Young-diagram inequalities for an SU(3) strip with four sites and two squares per cell

For each n ∈ ℤ, the sites aₙ, bₙ, cₙ and dₙ have three states (colours), P swaps two sites, and

H = Σₙ [P(aₙ, bₙ) + P(bₙ, dₙ) + P(aₙ, cₙ) + P(cₙ, dₙ) + P(bₙ, bₙ₊₁) + P(dₙ, aₙ₊₁)].

Bound the ground-state energy per cell, e, in exact rationals.

Bounds and percentage ranges are rounded outwards (lower ends down, upper ends up), but values after ≈ are rounded to the nearest. The gap and percentages come from the printed bounds.

Averaged over n, let x = ⟨P(aₙ, bₙ) + P(bₙ, dₙ)⟩/2, y = ⟨P(aₙ, cₙ) + P(cₙ, dₙ)⟩/2, z = ⟨P(bₙ, bₙ₊₁)⟩ and u = ⟨P(dₙ, aₙ₊₁)⟩, so that e = 2x + 2y + z + u. A block here is two groups of sites, with one coupling inside each and one between them. The sum P(A) of all swaps in a group equals Σ(column − row) over the boxes of its Young diagram, which has at most three rows and is written by row lengths. The swaps across are P(A; B) = P(A ∪ B) − P(A) − P(B), and α⊗β → γ gives the diagrams of A, B and A ∪ B. A block's lowest level, averaged over its images under the lattice's symmetries, is a linear inequality on the means, and a linear program combines these.

Single bonds give x ≥ −1, y ≥ −1, z ≥ −1 and u ≥ −1, so e ≥ −2 − 2 − 1 − 1 = −6. Such blocks of three gain nothing in x, y, z and u alone.

Blocks of four sites:
- P(a₁, d₁; b₁, c₁) is least for [11]⊗[2] → [211], at −2 + 1 − 1 = −2, tied with [2]⊗[11] → [211] and [2]⊗[2] → [22], so x + y ≥ −1 (the last optimum had −2).
Then e = 2(x + y) + z + u ≥ −2 − 1 − 1 = −4. An optimal point is x = 0, y = −1, z = −1, u = −1. Such blocks of five or six gain nothing in x, y, z and u alone.

Bring in the uncoupled p = ⟨P(aₙ, dₙ)⟩, which must cancel in the end:
- P(a₁, b₁, c₁, a₂; d₁) is least for [22]⊗[1] → [221], at −2 − 0 = −2, tied with [31]⊗[1] → [311], so x + y + u + p ≥ −2.
- P(b₁, a₂, d₂, b₃; b₂) is least for [22]⊗[1] → [221], at −2 − 0 = −2, tied with [31]⊗[1] → [311], so x + z ≥ −1.
- P(b₁, a₂; d₁, b₂) is least for [11]⊗[2] → [211], at −2 + 1 − 1 = −2, tied with [2]⊗[11] → [211] and [2]⊗[2] → [22], so 2x + z + u ≥ −2.
- 2P(a₁, d₁; c₁) − P(a₁, d₁) is least for [11]⊗[1] → [111], at 2(−3 + 1) − (−1) = −3, tied with [2]⊗[1] → [21], so 4y − p ≥ −3.
Then e = (2/5)(x + y + u + p) + (2/5)(x + z) + (3/5)(2x + z + u) + (2/5)(4y − p) ≥ −4/5 − 2/5 − 6/5 − 6/5 = −18/5 = −3.6. An optimal point is x = 0, y = −4/5, z = −1, u = −1, p = −1/5.

All two-group blocks of up to six among nine consecutive sites (ordered a₁, b₁, c₁, d₁, a₂, …), with 21 unknowns, give e ≥ −3.5321 from 16 inequalities, a separate certificate that is not printed. The uncoupled p was picked with hindsight, by trying subsets of the means in this program's certificate.

From above, take products of antisymmetrized blocks. A swap is −1 inside one, and between blocks its mean is the chance of equal colours. Periods of 1, 2 and 3 cells were searched.
- Single sites, repeated every two cells: give colour 1 to a₁, d₁, b₂, c₂ and colour 2 to b₁, c₁, a₂, d₂. Then x = 0, y = 0, z = 0 and u = 0, so e ≤ 0.
- Pairs, repeated every two cells: antisymmetrize a₁b₁ in colours {1, 2}, c₁d₁ in colours {1, 3}, a₂b₂ in colours {2, 3} and c₂d₂ in colours {1, 3}. Then x = (−2×1 + 2×1/4)/4 = −3/8, y = (−2×1 + 2×1/4)/4 = −3/8, z = 1/4 and u = 1/4, so e ≤ −1.
- Up to three sites, repeated every three cells: antisymmetrize a₁b₁c₁ in a singlet, d₁a₂b₂ in a singlet, c₂d₂a₃ in a singlet and b₃c₃d₃ in a singlet. Then x = (−3×1 + 3×1/3)/6 = −1/3, y = (3×1/3 − 3×1)/6 = −1/3, z = 1/3 and u = (−2×1 + 1/3)/3 = −5/9, so e ≤ −14/9 ≈ −1.5556.

Numerically, weighted clusters of 9 sites certify e ≥ −3.084 (0.6 s for the best cluster tried), and a matrix-product state of bond dimension 32 certifies e ≤ −2.568 (7 s). The gap between the rational bounds −3.5321 (from all two-group blocks) and −14/9 is 1.98, about 43% of the best upper bound's depth below the infinite-temperature energy of 2. By the numerical bounds, the rational lower bound's own error is 22 to 49% of that gap.

The matrix-product state has x = −0.164, y = −0.566, z = −0.450, u = −0.658 and p = 0.438 (uncertified). Its excess over −18/5, which includes its own error, is the sum of each inequality's slack times its multiplier:

inequality | slack | multiplier | product
x + y + u + p ≥ −2 | 1.050 | 2/5 | 0.420
x + z ≥ −1 | 0.386 | 2/5 | 0.154
2x + z + u ≥ −2 | 0.564 | 3/5 | 0.338
4y − p ≥ −3 | 0.298 | 2/5 | 0.119

These products, from the rounded means, add up to 1.031.